Frustrating spins 1 on a doubly bridged pair of triangles

All 6 sites have spin s = 1. H = Σ J Sᵢ·Sⱼ over 8 bonds:
J = 1 on 1–2, 2–3, 2–5, 3–4, 4–5, 4–6
J = x on 1–3, 5–6
As x rises from 0, bound the first point x* at which the ground state's total spin changes.

Bounds are rounded outwards (lower ones down, upper ones up), and the intercepts and slopes of the states' lines are rounded up. Percentages come from the printed bounds.

Write H = A + xB. For x ≤ 0, Lieb–Mattis applies to the sublattices {1,3,5,6} and {2,4}, of spins 4×1 = 4 and 2×1 = 2, so S = 2. Let E be the lowest energy with S = 2, and F that of the other 6 sectors. Certified diagonalization (<0.1 s) gives, at x = 0:
S | multiplets | energy ≥ | slope ⟨B⟩ ≤
0 | 15 | −6.395 | −0.188
1 | 36 | −7.185 | 0.861
2 | 40 | −7.884 | 1.883
3 | 29 | −5.610 | 1.846
4 | 15 | −2.584 | 1.822
5 | 5 | 1.267 | 1.867
The one sector left out has energy ≥ 5.999.

Split B into solvable pieces:
  S₁·S₃ ≥ −1×(1 + 1) = −2; likewise S₅·S₆
So B ≥ −2×2 = −4. By Weyl, F ≥ −7.185 − 4x while E's state at x = 0 gives E ≤ −7.883 + 1.883x, so x* ≥ 0.698/5.883 ≥ 0.118.

E and F are concave, so they lie above their chords and below their states' lines ⟨A⟩ + x⟨B⟩. The spin holds while one of E's lines is under F's chords, and has changed once one of F's lines is under E's chords. A coarse scan first finds the spin changed at x = 1, so start there.
x = 1: E ≥ −6.263 with line −5.91 − 0.352x, and F ≥ −7.69 (S = 0) with line −5.664 − 2.024x.
  −7.883 + 1.883x minus F's chord is −0.698 at 0 and 1.69 at 1, so x* ≥ 1×0.698/2.388 ≥ 0.29.
  −5.664 − 2.024x minus E's chord is 2.22 at 0 and −1.425 at 1, so x* ≤ 1×2.22/3.645 ≤ 0.61.
x = 0.5: E ≥ −6.965 with line −7.851 + 1.776x, and F ≥ −6.948 (S = 1) with line −7.016 + 0.138x.
  [0, 0.5] is safe: at worst, at 0.5, −6.963 < −6.948.
  −7.851 + 1.776x minus F's chord is −0.015 at 0.5 and 1.615 at 1, so x* ≥ 0.5 + 0.5×0.015/1.63 ≥ 0.5046.
  −7.016 + 0.138x minus E's chord is 0.018 at 0.5 and −0.615 at 1, so x* ≤ 0.5 + 0.5×0.018/0.633 ≤ 0.5143.
x = 0.52: E ≥ −6.9287 with line −7.8477 + 1.7676x, and F ≥ −6.9449 (S = 1) with line −7.0041 + 0.114x.
  −7.8477 + 1.7676x minus F's chord is −0.0159 at 0.5 and 0.016352 at 0.52, so x* ≥ 0.5 + 0.02×0.0159/0.032252 ≥ 0.5098.
  −7.0041 + 0.114x minus E's chord is 0.0179 at 0.5 and −0.01612 at 0.52, so x* ≤ 0.5 + 0.02×0.0179/0.03402 ≤ 0.5106.

So 0.5098 ≤ x* ≤ 0.5106. The width is 0.16% of the lower end, and Weyl's bound reached 23% of that end. To first order in x, S = 1 would cross at (−7.185 + 7.884)/(1.883 − 0.861) ≈ 0.684. Classical spins start to cant near 0.500. Further diagonalization finds a ground state with S = 1 at x = 0.512; S = 0 at x = 1, 1.5, 2, 3, 5 and 10.